Proving the ground-state spin of two spin-1 ions joined by a ligand at 90° as the hopping varies

The cluster has six orbitals and eight electrons, with model parameters in eV:
- ions A and B: orbitals d₁ and d₂ at ε = −3; U = 3, J = 0.5
- ligand L: orbitals x and y at ε = −6; U = 4, J = 1.2
Each atom has Σ εᵢnᵢ + U Σ nᵢ↑nᵢ↓, plus Kanamori's (U − 5J/2)nᵢnⱼ − 2J Sᵢ·Sⱼ + J(c†ᵢ↑c†ᵢ↓cⱼ↓cⱼ↑ + h.c.) for each pair of its orbitals. The hopping −t Σσ (c†ᵢσ cⱼσ + h.c.) has t = 0.71 for A(d₁)–L(x), A(d₁)–L(y) and B(d₁)–L(y); t = −0.71 for B(d₁)–L(x).

Let H(λ) be this Hamiltonian with every hopping multiplied by λ. E(S) is the finite model's lowest energy with eight electrons and total spin S. Which spin is lowest at each point of 1.2 ≤ λ ≤ 2.4?

Lower bounds are rounded down, intervals where the spin is proved are rounded inwards, and those that contain a crossing outwards. Percentages come from the printed intervals.

Values on a grid prove nothing in between, but each E is a minimum of functions linear in λ, and so is concave. It therefore lies above the chord through any two lower bounds, between their points, and below the straight line ⟨H(λ)⟩ of any one trial state, whose slope is that state's hopping energy per unit λ. The lower bounds below come from verified Cholesky factorizations (the numbers of multiplets are 105 for S = 0, 105 for S = 1 and 15 for S = 2; 0.2 s in all), and the lines from the lowest state at each point, rounded upwards.

λ | E(0) ≥ | line above E(0) | E(1) ≥ | line above E(1) | E(2) ≥ | line above E(2)
1.2 | −22.0855 | −20.3336 − 1.4598λ | −22.0975 | −20.317 − 1.4836λ | −22.1196 | −20.2908 − 1.5238λ
1.5 | −22.5429 | −20.1696 − 1.5821λ | −22.5627 | −20.1483 − 1.6094λ | −22.5972 | −20.1203 − 1.6511λ
1.7 | −22.8656 | −20.073 − 1.6426λ | −22.8910 | −20.0499 − 1.6711λ | −22.9337 | −20.0238 − 1.7116λ
1.775 | −23.0191 | −17.2641 − 3.2422λ | −23.0616 | −18.6544 − 2.4828λ | −23.0628 | −19.9908 − 1.7306λ
1.8 | −23.1003 | −17.247 − 3.2517λ | −23.1238 | −18.6408 − 2.4904λ | −23.1062 | −19.9802 − 1.7366λ
1.83 | −23.1980 | −17.2268 − 3.2628λ | −23.1986 | −18.6247 − 2.4993λ | −23.1584 | −19.9676 − 1.7435λ
2.4 | −25.1087 | −16.8787 − 3.4291λ | −24.6633 | −18.353 − 2.6292λ | −24.1820 | −19.7702 − 1.8382λ

The lines above E(2) from λ = 1.2 and 1.5 meet at λ ≈ 1.33936, at a height of −22.3317. The nearest rival chord, under E(1), is at −22.3136 there and clears both ends too, so S = 2 on that whole interval. Between λ = 1.8 and 1.775, the chord under E(2) minus the line −18.6408 − 2.4904λ above E(1) goes from 0.01732 to −0.00154, which gives S = 1 from 1.8 down to 1.778. Between λ = 2.4 and 1.83, the chord under E(1) minus the line −16.8787 − 3.4291λ above E(0) goes from 0.44524 to −0.044647, which gives S = 0 from 2.4 down to 1.882. The points were chosen one at a time, each near the middle of a long stretch that was still open. Using every interval's chords and the lines from its two ends, they decide this much:

point added | proved | share of the range left open
1.2 and 2.4 | S = 2 on (1.2, 1.23); S = 0 on (2.06, 2.4) | 69%
1.5 | S = 2 on (1.2, 1.54); S = 0 on (2, 2.4) | 38%
1.8 | S = 2 on (1.2, 1.66); S = 1 on (1.78, 1.82); S = 0 on (1.84, 2.4) | 12%
1.7 | S = 2 on (1.2, 1.77); S = 1 on (1.778, 1.827); S = 0 on (1.835, 2.4) | 1.3%
1.83 | S = 2 on (1.2, 1.77); S = 1 on (1.7774, 1.8304); S = 0 on (1.8313, 2.4) | 0.69%
1.775 | S = 2 on (1.2, 1.7764); S = 1 on (1.777, 1.8304); S = 0 on (1.8313, 2.4) | 0.13%

The quintet and the triplet cross somewhere in 1.7764 ≤ λ ≤ 1.7770. At λ = 1.775 their lines' slopes are −1.7306 and −2.4828, so raising λ favours the triplet. The triplet and the singlet cross somewhere in 1.8304 ≤ λ ≤ 1.8313. At λ = 1.83 their lines' slopes are −2.4993 and −3.2628, so raising λ favours the singlet.